Spectral gap of a quantum graph with ten vertices and 14 wires

The wires are AB, AC, AH, BC, BI, CD, CE, CF, DE, DG, EF, FH, GH, GJ of length 1. The Hamiltonian is −d²/dx², with ψ continuous and outgoing slopes that add up to zero at each vertex, so λ₁ = 0. Bound the gap λ₂. Does deleting a wire raise it or lower it?

Bounds are rounded outwards (lower ones down, upper ones up). Percentages and ratios come from the printed bounds.

Cutting BI or GJ disconnects the graph, so rearrangement compares it only with an interval of the same length 14 (Nicaise): λ₂ ≥ π²/196 ≥ 0.0503.

From above, take ψ linear on each wire, with A = 4, B = 8, C = 2, D = −3, E = −1, F = −1, G = −8, H = −2, I = 11, J = −11.

wire | ℓ | ∫ψ′² | ∫ψ | ∫ψ²
AB | 1 | 16 | 6 | 112/3
AC | 1 | 4 | 3 | 28/3
AH | 1 | 36 | 1 | 4
BC | 1 | 36 | 5 | 28
BI | 1 | 9 | 19/2 | 91
CD | 1 | 25 | −1/2 | 7/3
CE | 1 | 9 | 1/2 | 1
CF | 1 | 9 | 1/2 | 1
DE | 1 | 4 | −2 | 13/3
DG | 1 | 25 | −11/2 | 97/3
EF | 1 | 0 | −1 | 1
FH | 1 | 1 | −3/2 | 7/3
GH | 1 | 36 | −5 | 28
GJ | 1 | 9 | −19/2 | 91
all | 14 | 219 | 1/2 | 333

With its mean removed, λ₂ ≤ 219/(333 − (1/2)²/14) = 12264/18647 ≤ 0.6577.

On all such functions, ∫ψ′² − 0.63∫ψ² has the diagonal (2.37, 2.37, 3.95, 2.37, 2.37, 2.37, 2.37, 2.37, 0.79, 0.79) and the off-diagonals −1.105 for ℓ = 1. Of its pivots 2.37, 1.85, 2.02, 1.77, 0.110, −46.4, 2.40, 3.19, 0.278, 0.058, one is negative, so these functions' gap exceeds 0.63. The rest of a general ψ vanishes at the vertices, adds its energy without a cross term, and costs at least π². By Cauchy–Schwarz, 1/λ₂ ≤ 1/0.63 + 1/π², so λ₂ ≥ 0.5921. Dividing the wires into equal elements, the same two arguments give:

length | nodes | lower | upper | width/upper | time
1 | 10 | 0.612 | 0.654 | 6.4% | 1 ms
1/2 | 24 | 0.6189 | 0.6288 | 1.6% | 1 ms
1/4 | 52 | 0.6202 | 0.6228 | 0.42% | 2 ms
1/8 | 108 | 0.62061 | 0.62123 | 0.10% | 10 ms

On a wire of length ℓ, a solution of energy k² is fixed by its end values, which allows an exact count. The number of levels below k² is Σ⌊kℓ/π⌋ plus the number of negative Gaussian pivots of the vertex matrix with diagonal Σ cot kℓ and off-diagonals −1/sin kℓ.

Here every kℓ is below π, so only the pivots count.

k | pivots, A to J | count
0.78786 | 2.99, 2.32, 2.45, 2.17, −0.105, 90.9, 2.96, 3.87, 0.318, 1.2×10⁻⁵ | 1
0.78787 | 2.99, 2.32, 2.45, 2.17, −0.105, 90.8, 2.96, 3.87, 0.318, −4.7×10⁻⁵ | 2

The count alone gives 0.620723 ≤ λ₂ ≤ 0.620740, and its lower bound is 12 times the first one.

Deleting a wire removes both a connection and some length. The same count is repeated for each wire that lies on a loop.

deleted | trial ψ at its vertices | new λ₂ ≥ | new λ₂ ≤ | change of midpoint
AH | 4, −2 | 0.43008 | 0.43009 | −31%
BC | 8, 2 | 0.42200 | 0.42201 | −32%
GH | −8, −2 | 0.39813 | 0.39814 | −36%
CD | 2, −3 | 0.49491 | 0.49492 | −20%
DG | −3, −8 | 0.40961 | 0.40962 | −34%
AB | 4, 8 | 0.52186 | 0.52187 | −16%
CE | 2, −1 | 0.57637 | 0.57638 | −7.1%
CF | 2, −1 | 0.58262 | 0.58263 | −6.1%
AC | 4, 2 | 0.61642 | 0.61643 | −0.69%
DE | −3, −1 | 0.58238 | 0.58239 | −6.2%
FH | −1, −2 | 0.57984 | 0.57985 | −6.6%
EF | −1, −1 | 0.62090 | 0.62091 | +0.03%

Among these, the largest rise is 0.03%, for EF, and the largest fall is 36%, for GH.